Ground-state bootstrap of a circuit of five Josephson junctions on three islands

Superconducting islands 1, 2 and 3 and the ground, 0, are joined by the junctions 1–2, 1–3, 2–0 (area 0.75), 2–3 (flux phase π) and 3–0 (area 2). A junction of the default area, 1, has capacitance C and Josephson energy 1, in units of e²/2C. H = 4nᵀc⁻¹n + V, where c is the capacitance matrix in units of C, nⱼ = −i ∂/∂φⱼ counts Cooper pairs, with no cut-off, and
  V = −0.75 cos φ₂ − 2 cos φ₃ − cos(φ₁ − φ₃) − cos(φ₁ − φ₂) + cos(φ₂ − φ₃).
Bound the ground energy E₀ on both sides.

Bounds, including derived ones, are rounded outwards (lower ones down, upper ones up). Gaps and growth factors come from the printed numbers.

Here c = [2, −1, −1; −1, 2.75, −1; −1, −1, 4], so the charging energy is (160n₁² + 160n₁n₂ + 120n₁n₃ + 112n₂² + 96n₂n₃ + 72n₃²)/45. The ground state is invariant under (φ₁, φ₂, φ₃) → (−φ₁, −φ₂, −φ₃). For an angle θ, write i[H, θ] = 2κm with [θ, m] = i, and V′ = i[m, V]. The stationarity of m sin tθ is the recursion 2κt⟨m cos tθ m⟩ = ⟨V′ sin tθ⟩ − ½κt³⟨cos tθ⟩. For instance, at t = 1:
  θ = φ₁ − φ₃: κ = 112/45, m = (25n₁ + 8n₂ − 3n₃)/28, V′ = (6 sin φ₂ − 6 sin φ₃ + 28 sin(φ₁ − φ₃) + 17 sin(φ₁ − φ₂) − 11 sin(φ₂ − φ₃))/28
    ⟨m cos θ m⟩ = (1260 + 270⟨cos φ₁⟩ − 3136⟨cos(φ₁ − φ₃)⟩ − 495⟨cos(φ₁ − φ₂)⟩ + 765⟨cos(φ₂ − φ₃)⟩ − 270⟨cos(φ₁ + φ₂ − φ₃)⟩ − 270⟨cos(φ₁ − 2φ₃)⟩ + 270⟨cos(φ₁ − φ₂ − φ₃)⟩ − 1260⟨cos(2φ₁ − 2φ₃)⟩ − 765⟨cos(2φ₁ − φ₂ − φ₃)⟩ + 495⟨cos(φ₁ + φ₂ − 2φ₃)⟩)/12544
  θ = φ₁ − φ₂: κ = 112/45, m = (20n₁ − 8n₂ + 3n₃)/28, V′ = (−6 sin φ₂ + 6 sin φ₃ + 17 sin(φ₁ − φ₃) + 28 sin(φ₁ − φ₂) + 11 sin(φ₂ − φ₃))/28
    ⟨m cos θ m⟩ = (1260 + 270⟨cos φ₁⟩ − 495⟨cos(φ₁ − φ₃)⟩ − 3136⟨cos(φ₁ − φ₂)⟩ + 765⟨cos(φ₂ − φ₃)⟩ − 270⟨cos(φ₁ − φ₂ + φ₃)⟩ + 270⟨cos(φ₁ − φ₂ − φ₃)⟩ − 270⟨cos(φ₁ − 2φ₂)⟩ − 765⟨cos(2φ₁ − φ₂ − φ₃)⟩ − 1260⟨cos(2φ₁ − 2φ₂)⟩ + 495⟨cos(φ₁ − 2φ₂ + φ₃)⟩)/12544

For a real periodic F, H is the local energy ε = (H exp F)/exp F plus a positive form in the operators ∂ⱼ − ∂ⱼF. Take
  F = 0.18 cos φ₂ + 0.62 cos φ₃ + 0.27 cos(φ₁ − φ₃) + 0.27 cos(φ₁ − φ₂) − 0.25 cos(φ₂ − φ₃)
  ∂₁F = −0.27 sin(φ₁ − φ₃) − 0.27 sin(φ₁ − φ₂)
  ∂₂F = −0.18 sin φ₂ + 0.27 sin(φ₁ − φ₂) + 0.25 sin(φ₂ − φ₃)
  ∂₃F = −0.62 sin φ₃ + 0.27 sin(φ₁ − φ₃) − 0.25 sin(φ₂ − φ₃)
  ε = (−66419 − 8910 cos φ₁ − 24675 cos φ₂ − 106200 cos φ₃ − 29475 cos(φ₁ − φ₃) − 29475 cos(φ₁ − φ₂) + 4536 cos 2φ₂ + 13392 cos(φ₂ + φ₃) + 31715 cos(φ₂ − φ₃) + 34596 cos 2φ₃ + 3888 cos(φ₁ + φ₂ − φ₃) + 5022 cos(φ₁ − 2φ₃) + 5022 cos(φ₁ − φ₂ + φ₃) − 8910 cos(φ₁ − φ₂ − φ₃) + 3888 cos(φ₁ − 2φ₂) − 7200 cos(2φ₂ − φ₃) − 9300 cos(φ₂ − 2φ₃) + 10206 cos(2φ₁ − 2φ₃) + 12393 cos(2φ₁ − φ₂ − φ₃) + 10206 cos(2φ₁ − 2φ₂) − 7425 cos(φ₁ + φ₂ − 2φ₃) − 7425 cos(φ₁ − 2φ₂ + φ₃) + 6875 cos(2φ₂ − 2φ₃))/112500
A sum of squares proves ε ≥ −1.65, so E₀ ≥ −1.65.

At level L, an operator O combines products of up to L of V's exponentials, and of up to L − 1 with one nⱼ. Every state has ⟨O†O⟩ ≥ 0, and the ground state is stationary and has ⟨O†[H, O]⟩ ≥ 0 too. The least and greatest ⟨H⟩ that they allow bound E₀, by exactly checked semidefinite duals. The gap is from the lower bound to the best trial energy, relative to the energy gained from V, −E₀ ≈ 1.25.

L | operators | lower, from ⟨O†O⟩ alone | lower | upper | gap | seconds
1 | 14 | −1.62 | −1.44 | none | 0.15 | 0.06
2 | 78 | −1.275 | −1.2518 | −0.001 | 0.0019 | 9

Trial states give E₀ ≤ −0.93 (a product state) and E₀ ≤ −1.2494 (all |nⱼ| ≤ 9). The bootstrap's upper bound can't pass about −0.88, the ground energy with n shifted by (1/3, 1/3, 0), whose commutators are the same. With constraints left out at level 2:

restriction | lower | distance from the best trial energy grows by
no exponential multiplies an nⱼ | −1.291 | ×17
only multiples of one term's angle | −1.2578 | ×3.5
no new operator uses φ₁ − φ₃ | −1.268 | ×7.8

The constraints bound other means too. The last two columns are uncertified.

mean of | certified at level 2, with ⟨H⟩ ≤ the trial energy | an optimum of ⟨O†O⟩ ≥ 0 at level 1 | product state
cos(φ₁ − φ₂) | [0.284, 0.323] | 0.41 | 0.025
cos(φ₁ − φ₃) | [0.284, 0.323] | 0.41 | 0.14
cos φ₂ | [0.103, 0.144] | 0.24 | 0.12
cos(φ₂ − φ₃) | [−0.020, 0.025] | 0.035 | 0.077

O = −0.4 sin φ₂ + 0.5 sin φ₃ − 0.4 sin(φ₁ − φ₃) + 0.4 sin(φ₁ − φ₂) − sin(φ₂ − φ₃) has zero mean, ⟨O[H, O]⟩ ≤ 2.507 and ⟨O²⟩ ≥ 1.561, so E₁ − E₀ ≤ 1.607 (diagonalization gives 1.476). With a flux phase of 0 on junction 2–3 instead, level 2 and a trial state put E₀ in [−2.0319, −2.0256], lower by at least 0.773. Second-order perturbation theory gives −2.020, which is provably too low.